Two-electron density-matrix bounds for ZnH₃⁻, (6e, 7o)

The model geometry is planar D3h, with these bond lengths in Å: each Zn–H 1.67. H is the Coulomb Hamiltonian of 6 electrons in the 7 natural orbitals of a ¹A₁ CASSCF/cc-pVDZ solution, with 14 inner orbitals (7 a₁, 1 a₂, 3 b₁, 3 b₂) kept full. This finite model is defined by its integrals in double precision, and its lower bounds say nothing about the continuum.

Orbitals (C2v labels; main atomic weights; outer means beyond the valence shells):
1 (a₁): σ(Zn–H); H2/H3 1s 45%, Zn 4s 44%
2 (b₂): σ(Zn–H2, Zn–H3); H2/H3 1s 86%, Zn 4p 13%
3 (a₁): σ(Zn–H1); H1 1s 65%, H2/H3 1s 20%
4 (a₁): σ*(Zn–H); Zn 4s 50%, H2/H3 1s 30%
5 (b₂): on Zn; Zn 4p 76%, H2/H3 1s 13%, non-valence 11%
6 (a₁): σ*(Zn–H1); Zn 4p 76%, H1 1s 10%, non-valence 11%
7 (b₁): outer H1 p

The determinant Φ with occupations |2220000⟩ lies at −1779.5298 hartree. E is H's lowest singlet eigenvalue, in millihartree (mEh) from there, and −E will be called the correlation energy. How closely does each positivity condition bound E, and what does it forbid?

Energy bounds are rounded outwards (lower ones down, upper ones up). The gaps and percentages that follow come from the printed numbers, and are rounded down where marked ≥.

⟨H⟩ is linear in the one- and two-electron density matrices (the moments), so its minimum under conditions that every state obeys is a lower bound, here certified in interval arithmetic. The minimizing moments are called the optimum. With annihilators a, occupations n = a†a and their total N, ⟨B†B⟩ ≥ 0 for any linear combination B of monomials aa (D), a†a† (Q) or a†a (G). For aaa (T1) or a†aa (T2), the three-electron terms cancel in ⟨B†B + BB†⟩ ≥ 0. The moments are spin-invariant, and obey the sum rules ⟨X(N − 6)⟩ = ⟨XS_z⟩ = 0 for X = 1 or a†a. So the 6 electrons form 6 singlet and 9 triplet pairs, and the 8 holes 10 and 18. The 245 distinct moments fill blocks of these sizes.
operators | A₁ | A₂ | B₁ | B₂
D, Q, spin 0 | 14 | 2 | 4 | 8
D, Q, spin 1 | 7 | 2 | 4 | 8
G, spin 0 | 21 | 4 | 8 | 16
G, spin 1 | 21 | 4 | 8 | 16
T1, spin 1/2 | 40 | 16 | 20 | 36
T1, spin 3/2 | 8 | 8 | 7 | 12
T2, spin 1/2 | 124 | 48 | 61 | 110
T2, spin 3/2 | 48 | 24 | 27 | 48

H couples Φ by V = 90 mEh to a function with occupations |1121100⟩ that lies Δ = 1533 above it, so those two alone reach about Δ/2 − √(V² + Δ²/4) = −5.3. Full CI (152 ¹A₁ functions) gives a state Ψ with the leading weights |2220000⟩ 0.962, |1121100⟩ 0.0062, |2022000⟩ 0.0035, |2200020⟩ 0.0034, |1211010⟩ 0.0032, |2201010⟩ 0.0029 and occupations 1.982, 1.972, 1.970, 0.033, 0.020, 0.019, 0.005. Ψ proves E ≤ −46.1946 and is numerically exact, so a lower bound's gap to that is its own slack. Among cheaper upper bounds, CISD (35 functions) gives −45.06, CISDT (80 functions) gives −45.17 and CISDTQ (130 functions) gives −46.1874.

In the ladder, Pauli caps each spin orbital at one electron. An eigenvalue is the least value of a condition's mean square over B with coefficients of norm 1, and the last column has those below −10⁻⁵ of the next two conditions, at each optimum.
conditions | E ≥ | gap | gap over −E | seconds | eigenvalues
D | −1225 | 1178.8054 | 2552% | 0.03 | Q −2.0, G −5.8
D+Pauli | −1144 | 1097.8054 | 2376% | 0.03 | Q −1.0, G −1.6
DQ | −69.9 | 23.7054 | 51% | 0.04 | G −0.068, T1 −0.034
DG | −48.54 | 2.3454 | 5.1% | 0.06 | Q −0.014, T1 −0.015
DQG | −47.630 | 1.4354 | 3.1% | 0.07 | T1 −0.0036, T2 −0.0063
DQG+T1 | −46.437 | 0.2424 | 0.52% | 0.2 | T2 −0.00037
DQG+T2 | −46.2019 | 0.0073 | 0.016% | 0.7 | –
DQG+T1+T2 | −46.2018 | 0.0072 | 0.016% | 0.8 | –

D alone lets orbital 3 [σ(Zn–H1)] hold 2.84 electrons, and Pauli closes 6.9% of the D gap.

The D+Pauli optimum violates Q, for example on orbitals 1 [σ(Zn–H)] and 2 [σ(Zn–H2, Zn–H3)]. Take B₁ = a†₁↑a†₁↓ and B₂ = a†₂↑a†₂↓.
rounded mean of | Ψ | D+Pauli
B₁†B₁ = (1−n₁↑)(1−n₁↓) = 1 − n₁↑ − n₁↓ + n₁↑n₁↓ | 0.003 | 0.264
B₂†B₂ = (1−n₂↑)(1−n₂↓) = 1 − n₂↑ − n₂↓ + n₂↑n₂↓ | 0.008 | 0.067
B₁†B₂ = a₁↓a₁↑a†₂↑a†₂↓ = a†₂↑a†₂↓a₁↓a₁↑ | 0.005 | −0.752
For B = B₁ + B₂, the last column gives ⟨B†B⟩ = 0.264 + 0.067 − 2×0.752 = −1.173, against 0.021 in Ψ. In all, Q closes 98% of the D+Pauli gap. Imposing this 2×2 block alone gives E ≥ −1111, or 3.1% of the gain from Q. All of Q on these 2 orbitals gives E ≥ −1041, or 9.6% of that gain.

The DQ optimum violates G, for example on orbitals 1 [σ(Zn–H)] and 4 [σ*(Zn–H)]. Take B₁ = a†₁↑a₄↑ and B₂ = a†₁↓a₄↓.
rounded mean of | Ψ | DQ
B₁†B₁ = (1−n₁↑)n₄↑ = n₄↑ − n₁↑n₄↑ | 0.004 | −0.003
B₂†B₂ = (1−n₁↓)n₄↓ = n₄↓ − n₁↓n₄↓ | 0.004 | −0.003
B₁†B₂ = a†₄↑a₁↑a†₁↓a₄↓ = −a†₁↓a†₄↑a₄↓a₁↑ | 0.000 | −0.007
The last column's −0.003 for B₁ is already impossible, and the cross term makes it worse. For B = B₁ + B₂, ⟨B†B⟩ = −0.003 − 0.003 − 2×0.007 = −0.020, against 0.008 in Ψ. In all, G closes 94% of the DQ gap. Imposing this 2×2 block alone gains next to nothing. All of G on these 2 orbitals gains next to nothing.

The DG optimum violates Q, for example on orbitals 2 [σ(Zn–H2, Zn–H3)], 3 [σ(Zn–H1)] and 4 [σ*(Zn–H)]. Take B₁ = a†₄↑a†₄↓, B₂ = a†₃↑a†₃↓ and B₃ = a†₂↑a†₂↓.
rounded mean of | Ψ | DG
B₁†B₁ = (1−n₄↑)(1−n₄↓) = 1 − n₄↑ − n₄↓ + n₄↑n₄↓ | 0.9750 | 0.9744
B₂†B₂ = (1−n₃↑)(1−n₃↓) = 1 − n₃↑ − n₃↓ + n₃↑n₃↓ | 0.0109 | 0.0102
B₃†B₃ = (1−n₂↑)(1−n₂↓) = 1 − n₂↑ − n₂↓ + n₂↑n₂↓ | 0.0084 | 0.0074
B₁†B₂ = a₄↓a₄↑a†₃↑a†₃↓ = a†₃↑a†₃↓a₄↓a₄↑ | −0.0523 | −0.0449
B₁†B₃ = a₄↓a₄↑a†₂↑a†₂↓ = a†₂↑a†₂↓a₄↓a₄↑ | −0.0593 | −0.0541
B₂†B₃ = a₃↓a₃↑a†₂↑a†₂↓ = a†₂↑a†₂↓a₃↓a₃↑ | 0.0025 | −0.0059
For B = B₁ + 6B₂ + 8B₃, the last column gives ⟨B†B⟩ = 0.9744 + 36×0.0102 + 64×0.0074 − 12×0.0449 − 16×0.0541 − 96×0.0059 = −0.1556, against 0.5686 in Ψ. In all, Q closes 39% of the DG gap. Imposing this 3×3 block alone gains next to nothing. All of Q on these 3 orbitals gains next to nothing.

The DQG optimum violates T1, for example on orbitals 1 [σ(Zn–H)], 2 [σ(Zn–H2, Zn–H3)], 3 [σ(Zn–H1)], 4 [σ*(Zn–H)], 5 [on Zn] and 6 [σ*(Zn–H1)]. Take B₁ = a₄↓a₂↑a₁↑, B₂ = a₅↓a₃↑a₁↑ and B₃ = a₆↓a₂↑a₁↑ (braces are anticommutators).
rounded mean of | Ψ | DQG
{B₁†, B₁} = n₁↑n₂↑n₄↓ + (1−n₁↑)(1−n₂↑)(1−n₄↓) = 1 − n₁↑ − n₂↑ − n₄↓ + n₁↑n₂↑ + n₁↑n₄↓ + n₂↑n₄↓ | 0.0057 | 0.0066
{B₂†, B₂} = n₁↑n₃↑n₅↓ + (1−n₁↑)(1−n₃↑)(1−n₅↓) | 0.0057 | 0.0045
{B₃†, B₃} = n₁↑n₂↑n₆↓ + (1−n₁↑)(1−n₂↑)(1−n₆↓) | 0.0062 | 0.0039
{B₁†, B₂} = [n₁↑ + (1−n₁↑)]a†₂↑a†₄↓a₅↓a₃↑ = a†₂↑a†₄↓a₅↓a₃↑ | 0.0028 | 0.0019
{B₁†, B₃} = [n₁↑n₂↑ − (1−n₁↑)(1−n₂↑)]a†₄↓a₆↓ = −(1 − n₁↑ − n₂↑)a†₄↓a₆↓ | −0.0040 | −0.0039
{B₂†, B₃} = [n₁↑ + (1−n₁↑)]a†₃↑a†₅↓a₆↓a₂↑ = a†₃↑a†₅↓a₆↓a₂↑ | 0.0018 | 0.0032
For B = B₁ − B₂ + B₃, the last column gives ⟨B†B + BB†⟩ = 0.0066 + 0.0045 + 0.0039 − 2×0.0019 − 2×0.0039 − 2×0.0032 = −0.0030, against 0.0004 in Ψ. In all, T1 closes 83% of the DQG gap. Imposing this 3×3 block alone gives E ≥ −47.563, or 5.6% of the gain from T1. All of T1 on these 6 orbitals gives E ≥ −46.583, or 88% of that gain.

The DQG optimum violates T2, for example on orbitals 4 [σ*(Zn–H)], 5 [on Zn] and 6 [σ*(Zn–H1)]. Take B₁ = a†₄↓a₆↑a₅↑ and B₂ = a†₆↓a₅↑a₄↑.
rounded mean of | Ψ | DQG
{B₁†, B₁} = (1−n₄↓)n₅↑n₆↑ + n₄↓(1−n₅↑)(1−n₆↑) = n₄↓ − n₄↓n₅↑ − n₄↓n₆↑ + n₅↑n₆↑ | 0.0079 | 0.0096
{B₂†, B₂} = n₄↑n₅↑(1−n₆↓) + (1−n₄↑)(1−n₅↑)n₆↓ | 0.0044 | 0.0017
{B₁†, B₂} = [n₅↑ + (1−n₅↑)]a†₆↑a†₆↓a₄↓a₄↑ = a†₆↑a†₆↓a₄↓a₄↑ | 0.0045 | 0.0057
In the last column the cross term's size exceeds the Cauchy–Schwarz limit √(0.0096×0.0017) = 0.0040. For B = B₁ − 2B₂, ⟨B†B + BB†⟩ = 0.0096 + 4×0.0017 − 4×0.0057 = −0.0064, against 0.0075 in Ψ. In all, T2 closes 99.5% of the DQG gap. Imposing this 2×2 block alone gives E ≥ −47.614, or 1.1% of the gain from T2. All of T2 on these 3 orbitals gives E ≥ −47.516, or 8.0% of that gain.

The DQG+T1 optimum violates T2, for example on orbitals 4 [σ*(Zn–H)], 5 [on Zn] and 6 [σ*(Zn–H1)]. Take B₁ = a†₄↓a₆↑a₄↑, B₂ = a†₅↓a₅↑a₄↑ and B₃ = a†₆↓a₆↑a₄↑.
rounded mean of | Ψ | DQG+T1
{B₁†, B₁} = n₄↑(1−n₄↓)n₆↑ + (1−n₄↑)n₄↓(1−n₆↑) = n₄↓ − n₄↑n₄↓ + n₄↑n₆↑ − n₄↓n₆↑ | 0.00449 | 0.00425
{B₂†, B₂} = n₄↑n₅↑(1−n₅↓) + (1−n₄↑)(1−n₅↑)n₅↓ | 0.00105 | 0.00106
{B₃†, B₃} = n₄↑n₆↑(1−n₆↓) + (1−n₄↑)(1−n₆↑)n₆↓ | 0.00104 | 0.00092
{B₁†, B₂} = −[n₄↑ + (1−n₄↑)]a†₅↓a†₆↑a₅↑a₄↓ = −a†₅↓a†₆↑a₅↑a₄↓ | −0.00206 | −0.00205
{B₁†, B₃} = −[n₄↑n₆↑ − (1−n₄↑)(1−n₆↑)]a†₆↓a₄↓ = (1 − n₄↑ − n₆↑)a†₆↓a₄↓ | 0.00206 | 0.00202
{B₂†, B₃} = [n₄↑ + (1−n₄↑)]a†₅↑a†₆↓a₆↑a₅↓ = a†₅↑a†₆↓a₆↑a₅↓ | −0.00094 | −0.00082
For B = B₁ + B₂ − B₃, the last column gives ⟨B†B + BB†⟩ = 0.00425 + 0.00106 + 0.00092 − 2×0.00205 − 2×0.00202 + 2×0.00082 = −0.00027, against 0.00022 in Ψ. In all, T2 closes 97% of the DQG+T1 gap. Imposing this 3×3 block alone gains next to nothing. All of T2 on these 3 orbitals gains next to nothing.

The optima's moments, here and above, are uncertified. In this selection, n with no arrow counts both spins, and S is an orbital's spin.
rounded mean of | Ψ | DQG+T1+T2 | DQG+T1 | DQG | DQ
n₁ | 1.982 | 1.982 | 1.982 | 1.979 | 1.976
n₂ | 1.972 | 1.972 | 1.972 | 1.972 | 1.971
n₃ | 1.970 | 1.970 | 1.970 | 1.970 | 1.970
n₄ | 0.033 | 0.033 | 0.033 | 0.032 | 0.030
n₅ | 0.020 | 0.020 | 0.020 | 0.021 | 0.024
n₆ | 0.019 | 0.019 | 0.019 | 0.020 | 0.023
n₇ | 0.005 | 0.005 | 0.005 | 0.005 | 0.007
a†₄↑a†₄↓a₂↓a₂↑ | −0.059 | −0.059 | −0.059 | −0.063 | −0.068
a†₆↑a†₆↓a₃↓a₃↑ | −0.058 | −0.058 | −0.059 | −0.060 | −0.090
a†₅↑a†₅↓a₂↓a₂↑ | −0.053 | −0.053 | −0.053 | −0.056 | −0.087
S₄·S₅ | −0.007 | −0.007 | −0.006 | −0.006 | −0.012
S₄·S₆ | −0.006 | −0.006 | −0.006 | −0.006 | −0.010

So −46.2018 ≤ E ≤ −46.1946. CISD provably holds at least 45.06/47.630 ≥ 94.6% of the correlation energy by DQG, and 45.06/46.2018 ≥ 97.5% by DQG+T1+T2.